Moment hierarchy for the spin-1 Heisenberg model on the square-hexagon-dodecagon lattice with the short diagonals of its dodecagons, J = (1, 1, 0.5, 0.5)

Spins 1 sit on the infinite square-hexagon-dodecagon lattice with the short diagonals of its dodecagons. Its 2D cell has twelve sites (A1 to A12), and A9(1,0) is A9 shifted by (1,0) cells. Each cell's 30 bonds form four symmetry classes:
class 1, J₁ = 1: A1–A9(1,0), A2–A12(1,0), A3–A11(1,−1), A4–A10(0,1), A5–A6(−1,1), A7–A8(0,−1) (making dimers)
class 2, J₂ = 1: A1–A2, A3–A6, A4–A8, A5–A11, A7–A10, A9–A12 (making dimers)
class 3, J₃ = 0.5: A1–A3, A2–A8, A4–A11, A5–A12, A6–A7, A9–A10 (making dimers)
class 4, J₄ = 0.5: A1–A6, A1–A8, A2–A3, A2–A4, A3–A7, A4–A5, A5–A9, A6–A10, A7–A9, A8–A11, A10–A12, A11–A12 (short diagonals, making hexagons)
H = Σ J Sᵢ·Sⱼ counts each bond once, with ħ = 1. Bound the ground-state energy per site, e.

Bounds and proved ranges are rounded outwards (lower ends down, upper ends up), and a tiny safety margin can shift even round values. Gaps and percentages come from the printed numbers.

Let c₁, c₂, c₃, c₄ be the means of ⟨S·S⟩ over each class. Then e = 0.5 c₁ + 0.5 c₂ + 0.25 c₃ + 0.5 c₄. Squares give a first bound. Their four-spin terms cancel by S×S = iS, and an unbonded pair is given its extreme S·S.
Let S be A1's spin, and L₁ the spin of A9(1,0), L₂ the spin of A2, L₃ the spin of A3 and L₄ the sum over A6, A8. For U = −3.48 S − 0.99 L₁ − 0.99 L₂ − 0.31 L₃ − 0.41 L₄ + iS×(0.98 L₁ + L₂ + 0.32 L₃ + 0.42 L₄) and V = 3.48 + S·(0.98 L₁ + L₂ + 0.32 L₃ + 0.42 L₄),
  0 ≤ U†·U + V² = 36.3312 + 17.6312 S·L₁ + 17.8304 S·L₂ + 6.3112 S·L₃ + 8.1792 S·L₄ + 2.9009 L₁² + 5.8802 L₁·L₂ + 1.8682 L₁·L₃ + 2.4582 L₁·L₄ + 2.9801 L₂² + 1.8938 L₂·L₃ + 2.4918 L₂·L₄ + 0.3009 L₃² + 0.7918 L₃·L₄ + 0.5209 L₄².
On average S·L₁ = c₁, S·L₂ = c₂, S·L₃ = c₃, S·L₄ = 2c₄, L₁² = 2, L₁·L₂ ≤ 1, L₁·L₃ ≤ 1, L₁·L₄ ≤ 2, L₂² = 2, L₂·L₃ = c₄, L₂·L₄ ≤ 1 + c₃, L₃² = 2, L₃·L₄ ≤ 1 + c₂ and L₄² ≤ 6, so 17.6312 c₁ + 18.6222 c₂ + 8.803 c₃ + 18.2522 c₄ ≥ −67.7688.
Multiplying by 0.02739 gives e ≥ −1.85619 + R, with the remainder R = 0.01709 c₁ − 0.01007 c₂ + 0.00889 c₃ + 0.00008 c₄ (rounded away from zero). Since c₁ ≥ −2, c₂ ≤ 1, c₃ ≥ −2 and c₄ ≥ −2, R ≥ −0.06219. So e ≥ −1.9184.

Any state bounds e from above. These repeat a unit along the given cell vectors, perhaps with commuting or disjoint gates on top, so that interval arithmetic can evaluate them on the infinite lattice.
optimized unit | repeated by | e ≤
24 unentangled spins | (1,0) (1,−2) | −1.1531
twelve spins with 30 commuting gates exp(−iθSᶻSᶻ), one a bond, in local axes | (1,0) (0,1) | −1.4074
three 8-site clusters | (1,0) (1,−2) | −1.5193
three 8-site clusters joined by seven 3-site gates | (1,0) (1,−2) | −1.5250

The matrix ⟨P†Q⟩ over any list of operators is positive semidefinite in every state. A ground state averaged over symmetries keeps its energy, so entries can be equated under translations and 12 point operations, and many vanish or coincide by spin symmetries and time reversal. Optimizing over the remaining entries, or moments, is a semidefinite program, whose dual certificate is verified in interval arithmetic. The list is centred on A1, with 1 included, and reach is the sum of an operator's sites' distances from the centre, in bonds. For example, with A1, A9(1,0), A2 as sites 0 to 2, the matrix's real part, summed over components, includes
P \ Q | S₀ | S₁ | S₂ | iS₀×S₁ | iS₀×S₂
S₀ | 2 | c₁ | c₂ | −c₁ | −c₂
S₁ | c₁ | 2 | ⟨S₁·S₂⟩ | c₁ | 0
S₂ | c₂ | ⟨S₁·S₂⟩ | 2 | 0 | c₂
iS₀×S₁ | −c₁ | c₁ | 0 | 4 − c₁ − ⟨(S₀·S₁)²⟩ | 2⟨S₁·S₂⟩ − Re⟨(S₀·S₁)(S₀·S₂)⟩
iS₀×S₂ | −c₂ | 0 | c₂ | 2⟨S₁·S₂⟩ − Re⟨(S₀·S₁)(S₀·S₂)⟩ | 4 − c₂ − ⟨(S₀·S₂)²⟩

rung | operators added (how many) | moments | e ≥ | relative gap to −1.5250 | uncertified c₁, c₂, c₃, c₄ | seconds
1 | Sᵢ to reach 1 (6) | 11 | −2.5001 | 64% | −2.00, −2.00, 1.99, −2.00 | <0.1
2 | Sᵢ to reach 3 (35) | 74 | −2.3229 | 52% | −1.89, −2.00, 1.51, −1.51 | <0.1
3 | Sᵢ·Sⱼ on bonds to reach 4 (28) | 209 | −2.3229 | 52% | −1.89, −2.00, 1.51, −1.51 | <0.1
4 | Sᵢ×Sⱼ on bonds to reach 3 (22) | 386 | −1.6168 | 6.0% | −1.43, −1.35, 0.27, −0.59 | <0.1
5 | rank-2 SᵢSⱼ on bonds to reach 3 (22) | 386 | −1.6168 | 6.0% | −1.43, −1.35, 0.27, −0.59 | 0.1
6 | products of spins two steps apart to reach 2 (54) | 1039 | −1.6019 | 5.0% | −1.42, −1.36, 0.28, −0.56 | 0.6
7 | three-spin products to reach 2 (40) | 1365 | −1.6000 | 4.9% | −1.42, −1.36, 0.29, −0.56 | 1
8 | Sᵢ to reach 4 (59); Sᵢ·Sⱼ on bonds to reach 5 (57); Sᵢ×Sⱼ on bonds to reach 4 (28); rank-2 SᵢSⱼ on bonds to reach 4 (28); products of spins two steps apart to reach 3 (90); three-spin products to reach 3 (104) | 4481 | −1.5916 | 4.4% | −1.42, −1.37, 0.30, −0.54 | 22
Rank 2 is the symmetric traceless part of the tensor product, and pairs two steps apart get all three products. Three-spin products live on connected triples, as Sᵢ(Sⱼ·Sₖ) and Sᵢ·(Sⱼ×Sₖ). The levels of a bond require −c₃ ≥ −1, but rungs 1, 2 and 3 have −1.99, −1.51 and −1.51. Rung 4 has −0.27.

Starting from rung 7's −1.6000, each group of operators is either dropped or extended by one shell, and the extensions' gains were used to choose rung 8:
operators | e ≥ if dropped | next reach (how many) | moments | e ≥ if extended
Sᵢ | −1.6604 | 4 (59) | 2004 | −1.5978
Sᵢ·Sⱼ on bonds | −1.6120 | 5 (57) | 1724 | −1.5995
Sᵢ×Sⱼ on bonds | −1.6434 | 4 (28) | 1521 | −1.5995
rank-2 SᵢSⱼ on bonds | −1.6000 | 4 (28) | 1521 | −1.6000
products of spins two steps apart | −1.6119 | 3 (90) | 1710 | −1.5987
three-spin products | −1.6019 | 3 (104) | 2874 | −1.5956
Dropping Sᵢ costs most, 0.0604 or 81% of that rung's gap. Of the extensions that were run, that of three-spin products gains most, 0.0044 or 5.9% of that rung's gap.

Rung 8 raises the −1.9184 worked out above to −1.5916, with a separate certificate that isn't printed. So −1.5916 ≤ e ≤ −1.5250, which is 0.3719 to 0.4385 below the unentangled state's −1.1531. Diagonalizing 12 sites with periods (1,0) (0,1) gives an uncertified −1.5855. Minimizing and maximizing a mean under rung 7 and e ≤ −1.5250 bounds it too.
symmetry-averaged mean | rung 8, uncertified | best trial state | proved range
c₁ | −1.422 | −1.459 | −1.744 to −0.966
c₂ | −1.373 | −1.486 | −1.716 to −0.740
c₃ | 0.304 | 0.157 | not run
c₄ | −0.540 | −0.184 | −1.036 to −0.011
S·S on A1–A12(1,0) (2 steps) | 0.939 | not run | ≥ 0.532
S·S on A1–A10(1,0) (2 steps) | −0.231 | not run | −0.604 to 0.442
S·S on A1–A4(1,−1) (3 steps) | 0.175 | not run | −0.742 to 0.824
S·S on A1–A6(0,1) (3 steps) | −0.236 | not run | not run
S·S on A1–A2(0,−1) (4 steps) | −0.009 | not run | not run

At other values of the spin S, rung 7 and a state with commuting gates, its repeating unit and angles chosen afresh for each row, give these bounds, beside the rung's uncertified means, all divided by S²:
S | e/S² ≥ | e/S² ≤ | relative gap | c₁ | c₂ | c₃ | c₄ | S·S on A1–A12(1,0)
1/2 | −2.0752 | −1.7170 | 21% | −1.96 | −1.80 | 0.14 | −0.45 | 0.94
3/2 | −1.4463 | −1.3169 | 9.8% | −1.25 | −1.22 | 0.39 | −0.61 | 0.94
2 | −1.3716 | −1.2736 | 7.7% | −1.17 | −1.16 | 0.46 | −0.64 | 0.94
5/2 | −1.3276 | −1.2483 | 6.4% | −1.12 | −1.13 | 0.51 | −0.66 | 0.94
3 | −1.2987 | −1.2316 | 5.4% | −1.09 | −1.10 | 0.55 | −0.68 | 0.94